Bose–Bose mixture on the chain at filling 1/2 + 1/2

Each site of the infinite chain holds any number of bosons a and b, with n = n_a + n_b. A site has 2 neighbours.
H = −Σ_⟨ij⟩ K_ij + Σ u_i, with K_ij = a_i†a_j + ½b_i†b_j + h.c. and u = 3n_a(n_a − 1) + 6n_b(n_b − 1) − 3n_a n_b.
Bound e, the lowest energy per site at mean density ⟨n_a⟩ = 1/2 and ⟨n_b⟩ = 1/2.

Bounds and percentage ranges are rounded outwards (lower ends down, upper ends up), and the tail's coefficients down. Gaps and other percentages come from the printed numbers.

Anderson's bound writes H as a sum of overlapping cluster Hamiltonians h, each at least its lowest level. A chemical potential handles the density: replacing u by v = u + 2n shifts e by 2. Each h conserves N = Σ n, so small N can be diagonalized (levels at or near the minimum are rounded down, to certified floors). For the tail of large N, h is bounded by a sum of one-site floors, since K_ij ≤ κ_i + κ_j with κ = n_a + ½n_b, and minimizing over the composition gives u ≥ (21/16)n² − 3n_a − 6n_b. Of the coefficients of n_a and n_b, the lower is used for n.
A bond has h = −K₁₂ + ½(v₁ + v₂). On |a, b⟩, |ab, 0⟩ (symmetrized) it is [2, −3/2; −3/2, 1/2]. For N = 0…7 the lowest levels, with their (N_a, N_b), are 0, 0 (1, 0), −0.4271 (1, 1), −0.095 (2, 1), −0.167 (2, 2), 0.971 (3, 2), 3.469 (4, 2), 6.466 (4, 3). For whole n the floor is 0.65625n² − 2.5n ≥ 3n − 11.5 on each end, so h ≥ 3N − 23, which is at least 1 from N = 8 on. So e ≥ −2 − 0.4271 ≥ −2.428.

For the star of bonds around a site, let h be 0.67u + 1.33n_a + 1.21n_b at the centre, plus the mean of 0.33u + 0.72n_a + 0.8n_b − K over its 2 neighbours. For N = 0…7 the lowest levels, with their (N_a, N_b), are 0, −0.012 (1, 0), −0.153 (1, 1), −0.147 (2, 1), −0.1582 (2, 2), −0.003 (3, 2), 0.094 (3, 3), 0.501 (4, 3), and none is below 1.291 from there to N = 12. For whole n the floor is 0.87937n² − 3.31n ≥ n − 5.10252 on the centre and 0.21656n² − 0.84n ≥ n − 3.89504 on each of 2 tips, so h ≥ N − 12.8926, which is at least 0.1074 from N = 13 on. The stars add up to H with u replaced by u + 2.05n_a + 2.01n_b, so e ≥ −2.03 − 0.1582 ≥ −2.189.

Trial states bound e from above. The best Gutzwiller product of one-site states that was found has probabilities P(0), P(1), … ≈ 0.373, 0.280, 0.323, 0.024, <0.001, … with |⟨a⟩| = 0.60 and |⟨b⟩| = 0.49. From its unrounded amplitudes, on-site energy −0.917 and hopping −0.952 give e ≤ −1.869. Products of clusters of 2 sites, holding 1/2 of the bonds, give −1.933. Matrix-product states of bond dimension 2, 4 and 8 give −1.971, −2.035 and −2.048.

In the table, a cluster's bonds first have equal weights within a class, each with its share of its ends. Then each u, n_a, n_b and bond gets its own weight. The chemical potential is optimized for every entry. Sectors up to the listed N are certified one by one, on symmetric states, which hold the lowest level by Perron–Frobenius. An asterisk means that the tail's floor is reached, so a higher N could do better. Gaps from the reweighted bounds to −2.048 are relative to T = 0.981, the size of the hopping energy in the matrix-product state.
clusters | sites | N ≤ | states in the largest sector | e ≥ (equal) | e ≥ (reweighted) | gap | seconds
bonds | 2 | 18 | 50 | −2.428 | −2.428 | 39% | 0.5
stars | 3 | 13 | 512 | −2.198 | −2.186 | 14% | 2
4 consecutive sites | 4 | 16 | 13625 | −2.171 | −2.140* | 9.4% | 29

For the 4 consecutive sites, leaving the weights of n, of u or of the bonds unoptimized gives −2.159, −2.158 or −2.163. With all weights free, also making equivalent sites agree on every P(n) up to n = 4 gives −2.137. Thus −2.137 ≤ e ≤ −2.048, and the Gutzwiller bound is too high by 18% to 28% of T.

With the hopping scaled by s, using reweighted stars:
s | e ≥ | Gutzwiller e ≤
1/4 | −1.547 | −1.499
1/2 | −1.693 | −1.511
3/4 | −1.916 | −1.652
5/4 | −2.483 | −2.121
3/2 | −2.797 | −2.395
2 | −3.455 | −2.982
As e is concave in s, the true hopping energy at s = 1 is at least (−3.455 + 2.048)/1 = −1.407 and at most (−2.048 + 1.693)/0.5 = −0.71.